Lowest level of a polyomino of 15 squares with free and hard walls

· · A B · ·
· C D E F G
H I J K L ·
M N O · · ·

In the union of these 15 unit squares, a particle has the energy ∫|∇ψ|² + ∮αψ², so that ∂ψ/∂n + αψ = 0 on the boundary. Here α = ∞ (hard, ψ = 0) along the top of C and the top of FG; and α = 0 (free, or Neumann) on every other wall. Bound the lowest eigenvalue λ, in the continuum. Then bound the probabilities of some well-occupied squares.

Bounds, including those on probabilities, are rounded outwards (lower ones down, upper ones up). Gaps and the probabilities' ranges come from the printed bounds.

Along a straight run of squares, the energy per unit probability is at least the lowest level of an interval with the same length and end coefficients.

direction | runs | length | α at the ends | level ≥
along x | AB | 2 | 0, 0 | 0
along x | CDEFG, HIJKL | 5 | 0, 0 | 0
along x | MNO | 3 | 0, 0 | 0
along y | ADJO | 4 | 0, 0 | 0
along y | BEK | 3 | 0, 0 | 0
along y | CIN | 3 | 0, ∞ | 0.274
along y | FL | 2 | 0, ∞ | 0.616
along y | G | 1 | 0, ∞ | 2.467
along y | HM | 2 | 0, 0 | 0

No square's two runs are cheaper than A's, so slicing gives only λ ≥ 0.

From above, try a piecewise bilinear ψ with these corner values:

 ·  ·  2  1  2  ·  ·
 ·  0  0  3  0  0  0
15 11  8  6  4  2  1
16 15 13 10  5  4  ·
17 16 14 14  ·  ·  ·

Summed over A to O, ∫|∇ψ|² = (22 + 22 + 564 + 208 + 112 + 64 + 16 + 84 + 160 + 160 + 120 + 28 + 12 + 30 + 60)/6 = 277 and ∫ψ² = (88 + 88 + 1092 + 748 + 436 + 112 + 28 + 7350 + 5050 + 3160 + 1464 + 520 + 9222 + 7584 + 5880)/36 = 2379/2. So λ ≤ 554/2379 ≤ 0.2329.

Hersch's method gives each shared edge its own number p, and adds p∫ψ² over that edge to the energy on one side and −p∫ψ² on the other, which changes nothing in total. Each square then separates into intervals with these Robin coefficients at their ends (α at walls), and λ is at least the lowest square's level. The table gives each interval's two coefficients and its ground state, with rounded constants and coordinates measured within the square, and adds up the exact levels, each rounded down.

square | x ends: ground state | y ends: ground state | level ≥
A | (0, 0.05): cos(0.222x) | (0.11, 0): cos(0.326(1−y)) | 0.049 + 0.106 = 0.155
B | (−0.05, 0): cosh(0.225(1−x)) | (0.22, 0): cos(0.453(1−y)) | −0.051 + 0.204 = 0.153
C | (0, −0.58): cosh(0.843x) | (−0.69, ∞): sin(0.935(1−y)) | −0.712 + 0.874 = 0.162
D | (0.58, 0.11): cos(0.780x − 0.64) | (−0.32, −0.11): cosh(0.677(1−y) − 0.16) | 0.607 − 0.459 = 0.148
E | (−0.11, 1.04): cos(0.785x + 0.14) | (−0.23, −0.22): cosh(0.684(1−y) − 0.33) | 0.616 − 0.468 = 0.148
F | (−1.04, 1.38): sinh(0.995(1−x) + 0.91) | (−0.58, ∞): sin(1.08(1−y)) | −0.990 + 1.159 = 0.169
G | (−1.38, 0): cosh(1.52(1−x)) | (0, ∞): cos(πy/2) | −2.308 + 2.467 = 0.159
H | (0, 0.26): cos(0.489x) | (−0.08, 0): cosh(0.287(1−y)) | 0.238 − 0.083 = 0.155
I | (−0.26, 0.05): cosh(0.489(1−x) + 0.10) | (−0.13, 0.69): cos(0.628y + 0.20) | −0.240 + 0.394 = 0.154
J | (−0.05, 0.28): cos(0.448x + 0.11) | (−0.28, 0.32): sinh(0.221(1−y) + 0.85) | 0.200 − 0.049 = 0.151
K | (−0.28, 0.3): sinh(0.252(1−x) + 1.2) | (0, 0.23): cos(0.462y) | −0.064 + 0.213 = 0.149
L | (−0.3, 0): cosh(0.577(1−x)) | (0, 0.58): cos(0.695y) | −0.333 + 0.483 = 0.150
M | (0, 0.07): cos(0.262x) | (0, 0.08): cos(0.279y) | 0.068 + 0.077 = 0.145
N | (−0.07, 0.1): cos(0.151x + 0.43) | (0, 0.13): cos(0.353y) | 0.022 + 0.124 = 0.146
O | (−0.1, 0): cosh(0.322(1−x)) | (0, 0.28): cos(0.506y) | −0.104 + 0.255 = 0.151

Hence λ ≥ 0.145, set by M. Subdividing tightens this. Each row below uses the optimal p on its grid for the lower bound, and Rayleigh–Ritz with piecewise biquadratic functions for the upper one. Graded parts grow as 1:3:5:… from both ends.

parts per side | numbers p | functions | lower | upper | gap/upper | time
1 | 20 | 73 | 0.151 | 0.209 | 28% | 6 ms
2 equal | 100 | 267 | 0.170 | 0.203 | 16% | 10 ms
4 graded | 440 | 1015 | 0.184 | 0.198 | 7.1% | 30 ms
8 graded | 1840 | 3951 | 0.1904 | 0.1960 | 2.9% | 0.1 s
16 graded | 7520 | 15583 | 0.1929 | 0.1952 | 1.2% | 0.7 s

Add a potential ±v where the ground state has probability P. As a trial state it gives λ(±v) ≤ λ ± vP, so with λ ≤ 0.1952, Hersch's lower bounds on λ(+v) and λ(−v) confine P.

place | v | λ(+v) ≥ | λ(−v) ≥ | proved range of P | best trial state
M | 0.2 | 0.2274 | 0.1501 | 16.1% to 22.6% | 19.6%
N | 0.2 | 0.2231 | 0.1584 | 13.9% to 18.4% | 16.4%
H | 0.2 | 0.2217 | 0.1572 | 13.2% to 19.0% | 16.3%
O | 0.2 | 0.2165 | 0.1638 | 10.6% to 15.7% | 13.2%